Sums of squares for the gap of a qubit chain with a matrix-product ground state

On an infinite chain with the states |0⟩, |1⟩, Ω has amplitudes ⋯A(s₁)A(s₂)⋯, where
A(0) = [[2,0,0], [0,−3,0], [0,0,2]]
A(1) = [[0,0,3], [2,0,0], [0,3,0]]
In H = Σhᵢ, each h projects 4 adjacent sites on the kernel of their density matrix in Ω. Bound the bulk gap Δ.

All bounds are rounded outwards (lower ones down, upper ones up). The percentage width comes from the printed bounds.

The entries of A(s₁)A(s₂)A(s₃)A(s₄) give the 4-site states that occur in Ω:
(1,1): 16|0000⟩ + 36|0111⟩ + 36|1011⟩ − 54|1101⟩ + 36|1110⟩
(1,2): 36|0011⟩ + 36|0101⟩ − 54|0110⟩ + 36|1001⟩ − 54|1010⟩ + 81|1100⟩
(1,3): 24|0001⟩ + 24|0010⟩ + 24|0100⟩ + 24|1000⟩ + 54|1111⟩
(2,1): −54|0001⟩ + 36|0010⟩ − 24|0100⟩ + 16|1000⟩ + 36|1111⟩
(2,2): 81|0000⟩ − 54|0111⟩ + 36|1011⟩ + 36|1101⟩ − 54|1110⟩
(2,3): 54|0011⟩ − 36|0101⟩ − 36|0110⟩ + 24|1001⟩ + 24|1010⟩ + 24|1100⟩
(3,1): 24|0011⟩ − 36|0101⟩ + 24|0110⟩ + 54|1001⟩ − 36|1010⟩ + 24|1100⟩
(3,2): 24|0001⟩ − 36|0010⟩ + 54|0100⟩ − 81|1000⟩ + 54|1111⟩
(3,3): 16|0000⟩ + 36|0111⟩ − 54|1011⟩ + 36|1101⟩ + 36|1110⟩
They span 9 of 16 dimensions. Products of length 4 span all 3×3 matrices and 5 sites have exactly 9 zero-energy states. So on any longer stretch those differ only by their end indices, and Ω is the infinite chain's only one. The range of h, split into the parts P that it does not mix, is the orthogonal complement, spanned by these orthogonal vectors (squared norms in brackets):
P₁: φ₁ = |0111⟩ − |1110⟩ (2); φ₂ = 36|0000⟩ − 29|0111⟩ − 84|1011⟩ − 84|1101⟩ − 29|1110⟩ (17090)
P₂: φ₃ = 6|0001⟩ + 7|0010⟩ − 7|0100⟩ − 6|1000⟩ (170); φ₄ = 18|0001⟩ − 63|0010⟩ − 63|0100⟩ + 18|1000⟩ + 40|1111⟩ (10186)
P₃: φ₅ = 2|0011⟩ + |0110⟩ − 2|1001⟩ − |1010⟩ (10); φ₆ = 2|0011⟩ + 2|0101⟩ − |0110⟩ + 2|1001⟩ − |1010⟩ − 4|1100⟩ (30); φ₇ = 8|0011⟩ + 17|0101⟩ + 17|0110⟩ + 8|1001⟩ + 17|1010⟩ + 8|1100⟩ (1059)

The transfer map E(X) = ΣA(s)XA(s)ᵀ is [[4,0,9], [4,9,0], [0,9,4]] on X₁₁,X₂₂,X₃₃ and [[−6,0,6], [6,−6,0], [0,9,4]] on X₁₂,X₂₃,X₃₁ (likewise transposed). From (x − 13)(x² − 4x + 36)(x³ + 8x² − 12x − 468)² = 0 its top eigenvalue is λ = 13, with left eigenvector L = diag(4, 9, 4) and right R = diag(1, 1, 1). The next in modulus is 8.70e^(±0.80πi), so the correlation length is 2.49.

Upper bound. Superpose, with phases zˣ = e^(ikx), the states in which site x has B in place of A, where B(0) = 0, B(1) = e₁₁ + 3e₂₂ + e₃₃ in matrix units eᵢⱼ. A term of H feels only the copies with B under it, and each φ contributes:
φ | N = ⟨φ|BAAA + zABAA + z²AABA + z³AAAB⟩ | tr(N†LNR)/‖φ‖²
φ₁ | (27+45z+99z²+54z³)e₁₂ + (−36−66z−30z²−18z³)e₂₃ + (−12−24z+24z²+12z³)e₃₁ | 64764 + 88128 cos k + 38520 cos 2k + 11088 cos 3k
φ₂ | (−2241−1251z+315z²+702z³)e₁₂ + (468+210z−834z²−1494z³)e₂₃ + (156+3144z+3144z²+156z³)e₃₁ | 7999.15 + 7549.11 cos k − 1023.90 cos 2k − 1461.45 cos 3k
φ₃ | (−48−56z+56z²+48z³)e₁₁ + (486+567z−567z²−486z³)e₂₂ + (−48−56z+56z²+48z³)e₃₃ | 59561 + (416927/17) cos k − 58860.3 cos 2k − 25225.8 cos 3k
φ₄ | (864+216z+1656z²+864z³)e₁₁ + (702+5823z+5823z²+702z³)e₂₂ + (864+1656z+216z²+864z³)e₃₃ | 64152.6 + 77468.3 cos k + 16987.8 cos 2k + 2043.43 cos 3k
φ₅ | (−36+12z+24z²)e₁₃ + (−72−36z+88z²+20z³)e₂₁ + (−6−18z−111z²−90z³)e₃₂ | 111402/5 + (58464/5) cos k − (57816/5) cos 2k − 2160 cos 3k
φ₆ | (−36−36z+72z³)e₁₃ + (48+112z+112z²+28z³)e₂₁ + (−66−282z−3z²+126z³)e₃₂ | 113958/5 + (90336/5) cos k − (25032/5) cos 2k − (10512/5) cos 3k
φ₇ | (396+504z+504z²+396z³)e₁₃ + (12+370z+364z²+4z³)e₂₁ + (6+546z+555z²+18z³)e₃₂ | 7685.24 + 9713.13 cos k + 3214.23 cos 2k + 1186.27 cos 3k
The sum 249234 + 237144 cos k − 17731.8 cos 2k − 16632.0 cos 3k, over λ⁴tr(LR) = 485537, is the energy per site: 0.02264 at k = π. Copies 0,1,2,3 sites apart overlap by 89/221, 252/2873, 72/2873, 0.0650, and the Fourier sum of all overlaps is the squared norm per site, 133/1513. So Δ ≤ 0.258. The single mode Σₓe^(ikx)(Oₓ − ⟨O⟩)Ω with O = |0⟩⟨0| and k = 0 gives 0.562. Optimizing B on 1, 2, 3, 4, 5, 6 sites (9, 18, 36, 72, 144, 288 parameters, 0.5 s) gives Δ ≤ 0.185, 0.181, 0.169, 0.162, 0.160, 0.158 at k = 5π/6.

Lower bounds. Let εₘ be the least nonzero level of m consecutive terms with open ends. Terms more than 3 apart commute, so their products are ≥ 0, and ‖h‖ ≤ 1. Squaring the block and adding its translates, as Knabe did, then gives Δ ≥ (mεₘ − 3²)/(m − 3), which no length below makes positive. More flexibly, a semidefinite program makes Σᵢⱼhᵢhⱼ/(m − |i − j|) − γΣhᵢ/m + Y⊗1 − 1⊗Y ≥ 0 on the block, where Y acts on the excited states of m − 1 terms, within each class of strings that they connect. Over all translates Y cancels and only distant products are missing, so H² ≥ γH and Δ ≥ γ.
m | largest matrix | εₘ ≥ | unknowns in Y | γ | seconds
4 | 43 | 0.0979 | 532 | fails (≈ −0.18) | 0.09
5 | 86 | 0.1086 | 2420 | 0.0483 | 4
6 | 171 | 0.1182 | – | not run | 0.07
7 | 342 | 0.1286 | – | not run | 0.3

What mattered at m = 5. Each version of that inequality is limited by a worst block state (uncertified), whose products at distance 0, 1, … add up to about the best γ, in units of its energy. With Y = 0 it has 23, 22, 10, 22, 23% of its energy on successive terms, whereas Y forces equal shares.
version | % of its energy in the leading parts of h | products by distance | γ
Y = 0 | P₂: 40, P₁: 30, P₃: 30 | 1.000, −0.394, −0.226, −0.809, 0.030 | none
no products beyond distance 3 | P₂: 39, P₁: 33, P₃: 28 | 1.000, −0.482, −0.275, −0.314 | none
full | P₂: 41, P₃: 31, P₁: 28 | 1.0000, −0.3517, −0.4784, −0.1663, 0.0448 | 0.0483
The best trial state puts 33, 34, 33% of its energy in P₁, P₂, P₃.

So 0.0483 ≤ Δ ≤ 0.158, a width of 69% of the upper bound. A ring of 14 sites has gap 0.162 (uncertified), but these bounds are for the infinite chain.